A two-dimensional trion with unlike holes: a lower bound from the local energy, built term by term

Particles 1, 2 and 3 move in the xy plane with masses 10, 12.5 and 1 and charges 1, 1 and −1, and their centre of mass is at rest. The distances of 1 and 2 from 3 are a and b, and from each other u. Throughout, ∇² stands for Σ∇ᵢ²/mᵢ and ∇f·∇g for Σ∇ᵢf·∇ᵢg/mᵢ, summed over the moving particles. E is the ground-state energy. In units with ħ = 1, in which the Coulomb energy of unit charges at unit distance is 1,
  H = −∇²/2 + V, with V = −1/a − 1/b + 1/u.
A large variational calculation gives E ≈ −2.24170 (computed), and the continuum starts at −50/27. The task is to prove a lower bound without a basis set.

The configurations are |a − b| ≤ u ≤ a + b. The cosines of the triangle's angles at 1, 2 and 3 are c₁ = (a² + u² − b²)/(2au), c₂ = (b² + u² − a²)/(2bu) and c = (a² + b² − u²)/(2ab). The lowest state is unique and has no nodes, so it is a function of a, b and u. With Δ = ∇²,
  |∇a|² = 11/10, |∇b|² = 27/25, |∇u|² = 9/50, ∇a·∇b = c, ∇a·∇u = c₁/10, ∇b·∇u = 2c₂/25, Δa = 11/(10a), Δb = 27/(25b), Δu = 9/(50u).

The local energy of φ = exp(−S) is
  W = Hφ/φ = V + ΔS/2 − |∇S|²/2.
For any state ψ of this form, integration by parts gives ⟨ψ|H − W|ψ⟩ = ∫|∇ψ − ψ∇φ/φ|²/2 ≥ 0, so E ≥ inf W (Barta's inequality). Here S must be finite inside the region. It may have cusps, but no kink across a surface, which would add a delta function to W. W is concave in the coefficients of S, so optimizing them is a convex problem with one constraint for each configuration, and only a few constraints are active. Adding a multiple of f to S changes W at the rate Δf/2 − ∇S·∇f. It can raise the best bound by at most its coefficient times the sum of these rates, weighted by the active constraints' Lagrange multipliers. Limits are for ε → 0⁺. Where W diverges, the constraint is that its leading coefficient is not negative, and the rates are those of that coefficient. The rates use the printed coefficients. Multipliers and optimized values are only computed. The multipliers add up to 1, apart from those where W diverges, and negligible ones are left out. “Proved” means that W ≥ the bound, with its denominators cleared, was verified rigorously for all configurations by Bernstein subdivision. Proved bounds are rounded down, and the gaps and their percentages come from the bounds and E as printed.

Start with S = αa + βb + γu, for which
  W = (11α − 20)/(20a) + (27β − 50)/(50b) + (9γ + 100)/(100u) − 11α²/20 − 27β²/50 − 9γ²/100 − αβc − αγc₁/10 − 2βγc₂/25.
With γ = 0, β = 1.86 and α = 1.82, E ≥ −7.1 is proved, which leaves a gap of 4.9 to the computed E.
At the optimum, the active constraints are:
  (1) a = 1/ε + 1, b = 1, u = 1/ε (particle 1 far away, in line on the same side of 3): W → −0.55α² − αβ − 0.1αγ − 0.54β² + 0.08βγ − 0.09γ² + 0.54β − 1, multiplier 0.5
  (2) a = 1, b = 1/ε + 1, u = 1/ε (particle 2 far away, in line on the same side of 3): W → −0.55α² − αβ + 0.1αγ − 0.54β² − 0.08βγ − 0.09γ² + 0.55α − 1, multiplier 0.5
  (3) a = 1 + ε, b = ε, u = 1 (particle 2 at 3, in line on the same side of 3): εW → 0.54β − 1, multiplier 6.6
  (4) a = ε, b = 1 + ε, u = 1 (particle 1 at 3, in line on the same side of 3): εW → 0.55α − 1, multiplier 6.5
Constraint (1) lies on a = 1/ε + ℓ, b = ℓ, u = 1/ε for some ℓ, where
  W → (27β − 50)/(50ℓ) − 9(5α/9 − 4β/9 + γ)²/100 − 47(α + β)²/90.

Each new term comes from a scan of simple ones, with constants sized from the variational wave function. Every candidate in turn is added, with all the coefficients roughly optimized, and one is picked by how much of the gap it closes, with a penalty for a long Δf. The other candidates shown are sampled afterwards, favouring those that gain, but leaving out any that beat it or nearly tie. Pairs of the candidates shown are tried too, though some may be skipped. A pair is kept only if it looks clearly better than those tried that include the term picked and have no tiny coefficient. The search also tries dropping a term that it added earlier, or changing any constant in it. These tries are reported only when they are adopted.

Round 1. About 190 candidates are tried for a term δf, including these:
  f = b²/(a + u), Δf = 108/(25(a + u)) − 11b²/(10a(a + u)²) − 9b²/(50u(a + u)²) − 4b(25c + 2c₂)/(25(a + u)²) + 2b²(32 + 5c₁)/(25(a + u)³).
  f = (a − b)²/(0.3 + u), Δf = 11(a − b)/(5a(0.3 + u)) − 54(a − b)/(25b(0.3 + u)) + (109 − 100c)/(25(0.3 + u)) − 9(a − b)²/(50u(0.3 + u)²) + 2(4c₂ − 5c₁)(a − b)/(25(0.3 + u)²) + 9(a − b)²/(25(0.3 + u)³).
  f = a²/(b + u), Δf = 22/(5(b + u)) − 27a²/(25b(b + u)²) − 9a²/(50u(b + u)²) − 2a(10c + c₁)/(5(b + u)²) + a²(63 + 8c₂)/(25(b + u)³).
  f = ln(1 + (u − a)²), Δf = −11(u − a)/(5a(1 + (u − a)²)) + 9(u − a)/(25u(1 + (u − a)²)) + 2(32 − 5c₁)/(25(1 + (u − a)²)) + 4(5c₁ − 32)(u − a)²/(25(1 + (u − a)²)²).
  f = ab/(a + b), Δf = (54a⁴ + 46a³b + 45ab³ − 100abu² + 55b⁴)/(50ab(a + b)³).
With all the coefficients optimized again:
  f | rates at (1), (2), (3), (4) | weighted sum | best δ | bound
  b²/(a + u) | 0, −4.4, 0, −0.55 | −5.8 | −0.21 | −6.4
  (a − b)²/(0.3 + u) | −1.1, −1.1, −0.83, −0.85 | −12 | no gain (meaning under about 1% of what is left to gain)
  a²/(b + u) | −4.4, 0, −0.54, 0 | −5.8 | −0.22 | −6.4
  ln(1 + (u − a)²) | −3.8, 0, 0, −0.55 | −5.5 | no gain
  ab/(a + b) | −3.3, −3.3, 0.54, 0.55 | 3.8 | 0.39 | −5.6
Keep ab/(a + b), so that S = αa + βb + γu + δab/(a + b).
With δ = 0.4, γ = 0.8, β = 1.453 and α = 1.43, E ≥ −5.7 is proved, which leaves a gap of 3.5.
At the optimum, the active constraints are:
  (1) a = 1/ε² + 1/ε, b = 1/ε, u = 1/ε² (both far away, in line on the same side of 3): W → −0.55α² − αβ − 0.1αγ − αδ − 0.54β² + 0.08βγ − 1.08βδ − 0.09γ² + 0.08γδ − 0.54δ², multiplier 1
  (2) a = 0.25ε, b = ε, u = 1.25ε (both at 3, in line on opposite sides of 3): εW → 2.2α + 0.54β + 0.072γ + 0.57584δ − 4.2, multiplier 0.97
  (3) a = 0.13ε, b = ε, u = 1.13ε (both at 3, in line on opposite sides of 3): the coefficient of 1/ε in W, multiplier 0.28
  (4) a = ε, b = 0.055ε, u = 1.055ε (both at 3, in line on opposite sides of 3): the coefficient of 1/ε in W, multiplier 0.27

Round 2. About 190 candidates are tried for a term ηf, including these:
  f = a²/(b + u).
  f = ln(1 + a), Δf = 11/(10a(1 + a)²).
  f = ln(1 + a + b + u), Δf = 11/(10a(1 + a + b + u)) + 27/(25b(1 + a + b + u)) + 9/(50u(1 + a + b + u)) − (59 + 50c + 5c₁ + 4c₂)/(25(1 + a + b + u)²).
  f = (a − b)²/(5 + a + b).
  f = ln(5 + a + b + u), Δf = 11/(10a(5 + a + b + u)) + 27/(25b(5 + a + b + u)) + 9/(50u(5 + a + b + u)) − (59 + 50c + 5c₁ + 4c₂)/(25(5 + a + b + u)²).
  f = (b − u)/(0.2 + a), Δf = 27/(25b(0.2 + a)) − 9/(50u(0.2 + a)) − 11(b − u)/(10a(0.2 + a)²) + (c₁ − 10c)/(5(0.2 + a)²) + 11(b − u)/(5(0.2 + a)³).
With all the coefficients optimized again:
  f | rates at (1), (2), (3), (4) | weighted sum | best η | bound
  a²/(b + u) | −3.5, 1.1, 1.1, −3.6 | −3.1 | no gain
  ln(1 + a) | 0, 2.2, 4.2, 0.55 | 3.5 | 0.016 | −5.6
  ln(1 + a + b + u) | 0, 2.8, 4.9, 10 | 6.8 | 1.3 | −4.2
  (a − b)²/(5 + a + b) | 6.6, 0, 0, 0 | 6.6 | no gain
  ln(5 + a + b + u) | 0, 0.56, 0.97, 2.1 | 1.4 | 2.5 | −5.2
  (b − u)/(0.2 + a) | 0, 2.3, 2.3, 49 | 16 | no gain
Keep ln(1 + a + b + u), so that S = αa + βb + γu + δab/(a + b) + η ln(1 + a + b + u).
With η = 1, δ = 1.22, γ = 0.8, β = 0.64 and α = 0.6, E ≥ −4.26 is proved, which leaves a gap of 2.0.
At the optimum, the active constraints are:
  (1) a = 0.743, b = 0.127, u = 0.616 (in line on the same side of 3): multiplier 0.47
  (2) a = 0.127, b = 0.746, u = 0.619 (in line on the same side of 3): multiplier 0.45
  (3) a = 0.08, b = 0.08, u = 0.16 (in line on opposite sides of 3): multiplier 0.08
  (4) a = ε, b = 1/ε + ε, u = 1/ε (particle 1 at 3, particle 2 far away, in line on the same side of 3): εW → 0.55α + 0.55δ − 1, multiplier 0.1

Round 3. About 190 candidates are tried for a term ζf, including these:
  f = ln(2 + a), Δf = 11/(5a(2 + a)²).
  f = ln(2 + (a − b)²), Δf = 11(a − b)/(5a(2 + (a − b)²)) − 54(a − b)/(25b(2 + (a − b)²)) + (109 − 100c)/(25(2 + (a − b)²)) + 2(100c − 109)(a − b)²/(25(2 + (a − b)²)²).
  f = ln(0.3 + u), Δf = 27/(5u(3 + 10u)²).
  f = bu/(a + b + u), Δf = −(4a⁴ − 8a²b² + 8a²bu − 8a²u² − 9ab³ − 54au³ − 5b⁴ + 10b³u + 100bu³ − 50u⁴)/(50abu(a + b + u)²).
  f = (a − b)²/(0.3 + u).
  f = (u − a)²/(0.5 + b), Δf = −11(u − a)/(5a(0.5 + b)) + 9(u − a)/(25u(0.5 + b)) + 2(32 − 5c₁)/(25(0.5 + b)) − 27(u − a)²/(25b(0.5 + b)²) + 4(25c − 2c₂)(u − a)/(25(0.5 + b)²) + 54(u − a)²/(25(0.5 + b)³).
  f = ln(1 + a + b), Δf = 11/(10a(1 + a + b)) + 27/(25b(1 + a + b)) − (109 + 100c)/(50(1 + a + b)²).
With all the coefficients optimized again:
  f | rates at (1), (2), (3), (4) | weighted sum | best ζ | bound
  ln(2 + a) | −0.96, 0.49, 3.0, 0.28 | 0.037 | no gain
  ln(2 + (a − b)²) | −1.9, −1.9, 2.1, 0 | −1.6 | −0.70 | −3.56
  ln(0.3 + u) | −0.13, −0.071, −0.47, 0 | −0.13 | −3.0 | −3.88
  bu/(a + b + u) | 0.035, −0.76, 1.6, −0.14 | −0.21 | −0.26 | −4.19
  (a − b)²/(0.3 + u) | −4.9, −5.0, 9.1, −1.1 | −3.9 | −0.38 | −2.93
  (u − a)²/(0.5 + b) | 0.063, 1.3, −0.56, −1.1 | 0.46 | no gain
  ln(1 + a + b) | −1.2, −1.2, 11, 0 | −0.22 | −3.0 | −3.71
Keep (a − b)²/(0.3 + u), so that S = αa + βb + γu + δab/(a + b) + η ln(1 + a + b + u) + ζ(a − b)²/(0.3 + u).
With ζ = −0.38, η = 0.6, δ = 0.2, γ = 0.2, β = 1.07 and α = 1.03, E ≥ −2.94 is proved, which leaves a gap of 0.70.
At the optimum, the active constraints are:
  (1) a = 0.636, b = 0.192, u = 0.574 (63° apart as seen from 3): multiplier 0.66
  (2) a = 0.193, b = 0.635, u = 0.574 (63° apart as seen from 3): multiplier 0.33
  (3) a = 0.13, b = 0.14, u = 0.27 (in line on opposite sides of 3): multiplier 0.01
  (4) a = ε², b = ε + ε², u = ε (both at 3, in line on the same side of 3): ε²W → 0.55α + 0.55δ + 0.55η − 1, multiplier 0.84

Round 4. The term ab/(a + b) now adds little, as the others alone can reach −2.94.
Drop it, so that S = αa + βb + γu + η ln(1 + a + b + u) + ζ(a − b)²/(0.3 + u).
With ζ = −0.4, η = 0.8, γ = 0.2, β = 1.06 and α = 1.02, E ≥ −2.96 is proved, which leaves a gap of 0.72.
At the optimum, the active constraints are:
  (1) a = 0.598, b = 0.191, u = 0.537 (62° apart as seen from 3): multiplier 0.69
  (2) a = 0.193, b = 0.6, u = 0.539 (63° apart as seen from 3): multiplier 0.31
  (3) a = ε², b = ε + ε², u = ε (both at 3, in line on the same side of 3): ε²W → 0.55α + 0.55η − 1, multiplier 1

Round 5. About 190 candidates are tried for a term δf, including these:
  f = (b − u)³/(0.2 + a)², Δf = 81(b − u)²/(25b(0.2 + a)²) − 27(b − u)²/(50u(0.2 + a)²) + 3(63 − 8c₂)(b − u)/(25(0.2 + a)²) − 11(b − u)³/(5a(0.2 + a)³) + 6(b − u)²(c₁ − 10c)/(5(0.2 + a)³) + 33(b − u)³/(5(0.2 + a)⁴).
  f = ln(1 + a + b).
  f = (b − u)/(1 + a), Δf = 27/(25b(1 + a)) − 9/(50u(1 + a)) − 11(b − u)/(10a(1 + a)²) + (c₁ − 10c)/(5(1 + a)²) + 11(b − u)/(5(1 + a)³).
  f = bu/(a + b + u).
  f = ln(5 + a² + u²), Δf = 2(320 + 4a² + 5b² + 50u²)/(25(5 + a² + u²)²).
  f = ln(0.3 + u).
  f = ab/(5 + a + b), Δf = 27a/(25b(5 + a + b)) + 11b/(10a(5 + a + b)) + 2c/(5 + a + b) − a(81 + 50c)/(25(5 + a + b)²) − b(33 + 20c)/(10(5 + a + b)²) + ab(109 + 100c)/(25(5 + a + b)³).
With all the coefficients optimized again:
  f | rates at (1), (2), (3) | weighted sum | best δ | bound
  (b − u)³/(0.2 + a)² | −2.9, 1.1, 0 | −1.7 | no gain
  ln(1 + a + b) | −0.82, −0.81, 0.55 | −0.27 | −1.2 | −2.76
  (b − u)/(1 + a) | −0.088, −1.2, 0 | −0.43 | −0.35 | −2.89
  bu/(a + b + u) | −0.14, −0.37, −0.14 | −0.35 | no gain
  ln(5 + a² + u²) | −0.029, 0.27, 0 | 0.064 | no gain
  ln(0.3 + u) | −0.15, −0.12, 0 | −0.14 | −2.3 | −2.69
  ab/(5 + a + b) | 0.059, 0.060, 0 | 0.059 | 0.43 | −2.92
Keep ln(0.3 + u), so that S = αa + βb + γu + η ln(1 + a + b + u) + ζ(a − b)²/(0.3 + u) + δ ln(0.3 + u).
With δ = −2.3, ζ = −0.42, η = 0.84, γ = 2.2, β = 1.02 and α = 0.98, E ≥ −2.71 is proved, which leaves a gap of 0.47.
At the optimum, the active constraints are:
  (1) a = 0.691, b = 0.179, u = 0.61 (56° apart as seen from 3): multiplier 0.74
  (2) a = 0.175, b = 0.635, u = 0.56 (57° apart as seen from 3): multiplier 0.13
  (3) a = 1/ε², b = 1/ε, u = 1/ε² + 1/ε (both far away, in line on opposite sides of 3): W → −0.55α² + αβ − 0.1αγ − 4.1αζ − 0.54β² − 0.08βγ + 4.24βζ − 0.09γ² + 0.14γζ − 8.41ζ², multiplier 0.13
  (4) a = ε², b = ε + ε², u = ε (both at 3, in line on the same side of 3): ε²W → 0.55α + 0.55η − 1, multiplier 0.75
  (5) a = ε, b = 1/ε + ε, u = 1/ε (particle 1 at 3, particle 2 far away, in line on the same side of 3): εW → 0.55α − 1.1ζ − 1, multiplier 0.26

Round 6. About 180 candidates are tried for a term κf, including these:
  f = ln(1 + (b − u)²), Δf = 54(b − u)/(25b(1 + (b − u)²)) − 9(b − u)/(25u(1 + (b − u)²)) + (63 − 8c₂)/(25(1 + (b − u)²)) + 2(8c₂ − 63)(b − u)²/(25(1 + (b − u)²)²).
  f = ln(0.5 + a + b − u), Δf = 11/(10a(0.5 + a + b − u)) + 27/(25b(0.5 + a + b − u)) − 9/(50u(0.5 + a + b − u)) − (59 + 50c − 5c₁ − 4c₂)/(25(0.5 + a + b − u)²).
  f = a²/(0.2 + a), Δf = 22/(5(0.2 + a)) − 11a/(2(0.2 + a)²) + 11a²/(5(0.2 + a)³).
  f = u/(0.5 + a + b), Δf = 9/(50u(0.5 + a + b)) − (5c₁ + 4c₂)/(25(0.5 + a + b)²) − 11u/(10a(0.5 + a + b)²) − 27u/(25b(0.5 + a + b)²) + u(109 + 100c)/(25(0.5 + a + b)³).
  f = abu/(1 + a + b + u)³.
  f = ln(0.2 + b²), Δf = 108/(5(1 + 5b²)²).
  f = u²/(a + b), Δf = 18/(25(a + b)) − 11u²/(10a(a + b)²) − 27u²/(25b(a + b)²) − 2u(5c₁ + 4c₂)/(25(a + b)²) + u²(109 + 100c)/(25(a + b)³).
With all the coefficients optimized again:
  f | rates at (1), (2), (3), (4), (5) | weighted sum | best κ | bound
  ln(1 + (b − u)²) | 0.41, 0.90, 0, 0, 0 | 0.42 | 0.064 | −2.68
  ln(0.5 + a + b − u) | −3.8, −3.7, 0, 1.1, 1.1 | −2.2 | −0.070 | −2.62
  a²/(0.2 + a) | −1.0, 1.3, 1.4, 0, 0 | −0.39 | no gain
  u/(0.5 + a + b) | 1.0, 1.0, 0, 0, 0 | 0.87 | 0.36 | −2.50
  abu/(1 + a + b + u)³ | −0.021, −0.020, 0, 0, 0 | −0.018 | −5.4 | −2.64
  ln(0.2 + b²) | 4.3, −2.9, 0, 0, 0 | 2.8 | no gain
  u²/(a + b) | 2.4, 2.5, −0.63, −0.55, −0.55 | 1.5 | 0.083 | −2.63
Keep u/(0.5 + a + b), so that S = αa + βb + γu + η ln(1 + a + b + u) + ζ(a − b)²/(0.3 + u) + δ ln(0.3 + u) + κu/(0.5 + a + b).
With κ = 0.35, δ = −2.4, ζ = −0.43, η = 1, γ = 1.8, β = 1.04 and α = 1.01, E ≥ −2.51 is proved, which leaves a gap of 0.27.

In all, S = 1.01a + 1.04b + 1.8u + ln(1 + a + b + u) − 0.43(a − b)²/(0.3 + u) − 2.4 ln(0.3 + u) + 0.35u/(0.5 + a + b)
gives E ≥ −2.51. The gap is 5.5% of the first one, and 69% of the binding energy. Optimized, all the terms give −2.50, and leaving out one that was added earlier would give:
  without ln(1 + a + b + u): −7.0
  without (a − b)²/(0.3 + u): −7.0
  without ln(0.3 + u): −2.72